Ground-state bootstrap of three planar rotors with chiral coupling

The angles φⱼ have period 2π, and nⱼ = −i ∂/∂φⱼ has no cut-off. H = n₁² + n₂² + n₃² + V, with
  V = −2 cos 2φ₁ + 3 sin(φ₁ − φ₂) − 2 cos 2φ₂ + 3 sin(φ₂ − φ₃) − 2 cos 2φ₃.
Bound the ground energy E₀ on both sides.

Bounds are rounded outwards (lower ones down, upper ones up). Gaps and growth factors come from the printed numbers.

The ground state is invariant under (φ₁, φ₂, φ₃) → (−φ₁, −φ₂ + π, −φ₃), (φ₁, φ₂, φ₃) → (φ₁ + π, φ₂ + π, φ₃ + π) and (φ₁, φ₃) → (φ₃ + π, φ₁ + π). For an angle θ, write i[H, θ] = 2κm with [θ, m] = i, and V′ = i[m, V]. The stationarity of m sin tθ is the recursion 2κt⟨m cos tθ m⟩ = ⟨V′ sin tθ⟩ − ½κt³⟨cos tθ⟩. For instance, at t = 1:
  θ = 2φ₁: κ = 4, m = 0.5n₁, V′ = 2 sin 2φ₁ + 1.5 cos(φ₁ − φ₂)
    ⟨m cos θ m⟩ = (4 − 8⟨cos 2φ₁⟩ + 3⟨sin(φ₁ + φ₂)⟩ − 4⟨cos 4φ₁⟩ + 3⟨sin(3φ₁ − φ₂)⟩)/32
  θ = φ₁ − φ₂: κ = 2, m = 0.5n₁ − 0.5n₂, V′ = 2 sin 2φ₁ + 3 cos(φ₁ − φ₂) − 2 sin 2φ₂ − 1.5 cos(φ₂ − φ₃)
    ⟨m cos θ m⟩ = (8⟨cos(φ₁ + φ₂)⟩ − 3⟨sin(φ₁ − φ₃)⟩ − 4⟨cos(φ₁ − φ₂)⟩ − 4⟨cos(3φ₁ − φ₂)⟩ + 6⟨sin(2φ₁ − 2φ₂)⟩ − 3⟨sin(φ₁ − 2φ₂ + φ₃)⟩ − 4⟨cos(φ₁ − 3φ₂)⟩)/16
  θ = 2φ₂: κ = 4, m = 0.5n₂, V′ = −1.5 cos(φ₁ − φ₂) + 2 sin 2φ₂ + 1.5 cos(φ₂ − φ₃)
    ⟨m cos θ m⟩ = (4 − 3⟨sin(φ₁ + φ₂)⟩ − 8⟨cos 2φ₂⟩ + 3⟨sin(φ₂ + φ₃)⟩ + 3⟨sin(φ₁ − 3φ₂)⟩ − 4⟨cos 4φ₂⟩ + 3⟨sin(3φ₂ − φ₃)⟩)/32

For a real periodic F, H is the local energy ε = (H exp F)/exp F plus a positive form in the operators ∂ⱼ − ∂ⱼF. Take
  F = 0.31 cos 2φ₁ − 0.57 sin(φ₁ − φ₂) + 0.24 cos 2φ₂ − 0.57 sin(φ₂ − φ₃) + 0.31 cos 2φ₃
  ∂₁F = −0.62 sin 2φ₁ − 0.57 cos(φ₁ − φ₂)
  ∂₂F = 0.57 cos(φ₁ − φ₂) − 0.48 sin 2φ₂ − 0.57 cos(φ₂ − φ₃)
  ∂₃F = 0.57 cos(φ₂ − φ₃) − 0.62 sin 2φ₃
  ε = −1.1494 − 0.76 cos 2φ₁ − 0.0798 sin(φ₁ + φ₂) + 0.3249 cos(φ₁ − φ₃) + 1.86 sin(φ₁ − φ₂) − 1.04 cos 2φ₂ + 0.0798 sin(φ₂ + φ₃) + 1.86 sin(φ₂ − φ₃) − 0.76 cos 2φ₃ + 0.1922 cos 4φ₁ − 0.3534 sin(3φ₁ − φ₂) − 0.3249 cos(2φ₁ − 2φ₂) + 0.3249 cos(φ₁ − 2φ₂ + φ₃) − 0.2736 sin(φ₁ − 3φ₂) + 0.1152 cos 4φ₂ − 0.2736 sin(3φ₂ − φ₃) − 0.3249 cos(2φ₂ − 2φ₃) − 0.3534 sin(φ₂ − 3φ₃) + 0.1922 cos 4φ₃
A sum of squares proves ε ≥ −4.8, so E₀ ≥ −4.8.

At level L, an operator O combines products of up to L of V's exponentials, and of up to L − 1 with one nⱼ. Every state has ⟨O†O⟩ ≥ 0, and the ground state is stationary and has ⟨O†[H, O]⟩ ≥ 0 too. The least and greatest ⟨H⟩ that they allow bound E₀, by exactly checked semidefinite duals. The gap is from the lower bound to the best trial energy, relative to the energy gained from V, −E₀ ≈ 3.84.

L | operators | lower, from ⟨O†O⟩ alone | lower | upper | gap | seconds
1 | 14 | −4.66 | −4.39 | none | 0.14 | 0.1
2 | 86 | −3.902 | −3.866 | −0.70 | 0.0081 | 5

Trial states give E₀ ≤ −3.39 (a product state) and E₀ ≤ −3.835 (all |nⱼ| ≤ 9). With constraints left out at level 2:

restriction | lower | distance from the best trial energy grows by
no exponential multiplies an nⱼ | −3.98 | ×4.7
only multiples of one term's angle | −3.931 | ×3.1
⟨O†[H, O]⟩ ≥ 0 only at level 1, stationarity kept | −3.893 | ×1.9
no new operator uses φ₁ − φ₂ or φ₂ − φ₃ | −3.99 | ×5.0
no new operator uses 2φ₂ | −3.890 | ×1.8

The constraints bound other means too. The last two columns are uncertified.

mean of | certified at level 2, with ⟨H⟩ ≤ the trial energy | an optimum of ⟨O†O⟩ ≥ 0 at level 1 | product state
sin(φ₁ − φ₂) | [−0.687, −0.652] | −0.66 | −0.63
cos 2φ₁ | [0.38, 0.50] | 0.51 | 0.56
cos 2φ₂ | [−0.08, 0.06] | 0.069 | −0.19
n₁² | [0.62, 0.80] | 0.53 | 0.87
n₁n₂ | [−0.248, −0.202] | −0.19 | 0 within 10⁻⁴

Second-order perturbation theory gives −6.00, which is provably too low. The harmonic approximation min V + ½Σω, with min V ≈ −8.746 and ω ≈ 3.07, 4.32, 4.83, gives −2.636, which is provably too high.